Moment hierarchy for the mixed-field Ising antiferromagnet on the simplex-decorated hyperoctagon lattice, J = (1, 1), g = 1.5, h = 1.5

Spins 1/2 with Pauli matrices X, Y, Z sit on the infinite hyperoctagon lattice with every site replaced by a fully connected group of sites, one for each of its bonds. Its 3D cell has twelve sites (A1 to A12), and A11(0,0,1) is A11 shifted by (0,0,1) cells. Each cell's 18 bonds form two symmetry classes:
class 1, J₁ = 1: A1–A9, A1–A11, A2–A3, A2–A4, A3–A4, A5–A7, A5–A8, A6–A10, A6–A12, A7–A8, A9–A11, A10–A12 (making triangles)
class 2, J₂ = 1: A1–A2, A3–A5, A4–A6, A7–A11(0,0,1), A8–A10(−1,0,0), A9–A12(0,1,0) (making dimers)
H = Σ J ZᵢZⱼ − h Σ Xᵢ − g Σ Zᵢ counts each bond once, with g = 1.5 and h = 1.5. Bound the ground-state energy per site, e.

Bounds and proved ranges are rounded outwards (lower ends down, upper ends up). Gaps and percentages come from the printed numbers.

Let z₁, z₂ be the means of ⟨ZZ⟩ over each class, x that of ⟨X⟩ over the sites and m that of ⟨Z⟩ over the sites. Then e = z₁ + 0.5 z₂ − 1.5 x − 1.5 m. A site's X term anticommutes with its half of its bonds plus its Z term, of norm 3. Their squares add, so e ≥ −√(1.5² + 3²) ≥ −3.3542.

Any state bounds e from above. These repeat a unit along the given cell vectors, perhaps with commuting or disjoint gates on top, so that interval arithmetic can evaluate them on the infinite lattice.
optimized unit | repeated by | e ≤
twelve unentangled spins | (1,0,0) (0,1,0) (0,0,1) | −1.7555
twelve spins with 18 commuting gates exp(−iθSᶻSᶻ), one a bond, in local axes | (1,0,0) (0,1,0) (0,0,1) | −1.8915
one 12-site cluster | (1,0,0) (0,1,0) (0,0,1) | −1.8779
two 12-site clusters joined by six 4-site gates | (1,1,2) (1,0,0) (0,1,0) | −1.9098

The matrix ⟨P†Q⟩ over any list of operators is positive semidefinite in every state. A ground state averaged over symmetries keeps its energy, so entries can be equated under translations and 24 point operations, and many vanish or coincide by spin symmetries and time reversal. Optimizing over the remaining entries, or moments, is a semidefinite program, whose dual certificate is verified in interval arithmetic. The list is centred on A1, with 1 included, and reach is the sum of an operator's sites' distances from the centre, in bonds. For example, with A1, A9, A2, A11 as sites 0 to 3, the matrix's real part includes
P \ Q | Z₀ | Z₁ | Z₂ | Z₃ | iY₀
Z₀ | 1 | z₁ | z₂ | z₁ | x
Z₁ | z₁ | 1 | ⟨Z₁Z₂⟩ | z₁ | 0
Z₂ | z₂ | ⟨Z₁Z₂⟩ | 1 | ⟨Z₁Z₂⟩ | 0
Z₃ | z₁ | z₁ | ⟨Z₁Z₂⟩ | 1 | 0
iY₀ | x | 0 | 0 | 0 | 1

rung | operators added (how many) | moments | e ≥ | relative gap to −1.9098 | uncertified z₁, z₂, x, m | seconds
1 | X, Y, Z to reach 1 (12); H's own bond strings to reach 1 (3) | 20 | −1.9450 | 1.8% | −0.16, −0.29, 0.84, 0.26 | <0.1
2 | X, Y, Z to reach 3 (42); H's own bond strings to reach 4 (9) | 128 | −1.9261 | 0.85% | −0.15, −0.24, 0.84, 0.27 | <0.1
3 | other Pauli strings on bonds to reach 3 (64) | 557 | −1.9132 | 0.18% | −0.12, −0.20, 0.86, 0.27 | 0.3
4 | products of spins two steps apart to reach 2 (54) | 958 | −1.9124 | 0.14% | −0.12, −0.19, 0.86, 0.27 | 0.7
5 | three-spin products to reach 2 (81) | 1283 | −1.9123 | 0.13% | −0.12, −0.19, 0.86, 0.27 | 2
6 | X, Y, Z to reach 4 (66); H's own bond strings to reach 6 (17); other Pauli strings on bonds to reach 6 (136); products of spins two steps apart to reach 3 (72) | 4464 | −1.9118 | 0.10% | −0.12, −0.19, 0.86, 0.27 | 28
Three-spin products live on connected triples.

Starting from rung 5's −1.9123, each group of operators is either dropped or extended by one shell, and the extensions' gains were used to choose rung 6:
operators | e ≥ if dropped | next reach (how many) | moments | e ≥ if extended
X, Y, Z | −1.9141 | 4 (66) | 2052 | −1.9120
H's own bond strings | −1.9123 | 5 (15) | 1472 | −1.9122
other Pauli strings on bonds | −1.9126 | 4 (72) | 1452 | −1.9122
products of spins two steps apart | −1.9124 | 3 (72) | 1480 | −1.9122
three-spin products | −1.9124 | 3 (189) | 1787 | −1.9122
Dropping X, Y, Z costs most, 0.0018 or 72% of that rung's gap. Of the extensions that were run, that of X, Y, Z gains most, 0.0003 or 12% of that rung's gap. Adding other Pauli strings on bonds gained 0.0129 at first, but only 0.0003 of that is lost by dropping them now.

Rung 6 raises the −3.3542 found by hand to −1.9118, with a separate certificate that isn't printed. So −1.9118 ≤ e ≤ −1.9098. Diagonalizing 12 sites with periods (1,0,0) (0,1,0) (0,0,1) gives an uncertified −1.9124, which the lower bound rules out for the infinite lattice. Minimizing and maximizing a mean under rung 5 and e ≤ −1.9098 bounds it too.
symmetry-averaged mean | rung 6, uncertified | best trial state | proved range
z₁ | −0.115 | −0.111 | −0.150 to −0.082
z₂ | −0.190 | −0.179 | −0.249 to −0.136
x | 0.864 | 0.868 | not run
m | 0.270 | 0.272 | 0.239 to 0.300
ZZ on A1–A3 (2 steps) | 0.149 | not run | 0.122 to 0.180
ZZ on A1–A5 (3 steps) | 0.036 | not run | −0.018 to 0.087
ZZ on A1–A8(0,0,−1) (3 steps) | 0.048 | not run | −0.028 to 0.111
ZZ on A1–A8 (4 steps) | 0.087 | not run | not run
ZZ on A1–A7 (4 steps) | 0.087 | not run | not run

At other values of g, rung 5 and a state with commuting gates, its repeating unit and angles chosen afresh for each row, give these bounds, beside the rung's uncertified means:
g | e ≥ | e ≤ | relative gap | z₁ | z₂ | x | m | ZZ on A1–A3
0 | −1.7110 | −1.6880 | 1.4% | −0.22 | −0.36 | 0.88 | 0.00 | 0.11
0.5 | −1.7333 | −1.7103 | 1.3% | −0.21 | −0.34 | 0.88 | 0.09 | 0.12
1 | −1.8002 | −1.7778 | 1.3% | −0.17 | −0.28 | 0.87 | 0.18 | 0.13
2 | −2.0702 | −2.0530 | 0.84% | −0.03 | −0.08 | 0.85 | 0.36 | 0.19
2.5 | −2.2756 | −2.2630 | 0.56% | 0.08 | 0.06 | 0.83 | 0.46 | 0.25
3.5 | −2.8304 | −2.8262 | 0.15% | 0.36 | 0.36 | 0.74 | 0.65 | 0.43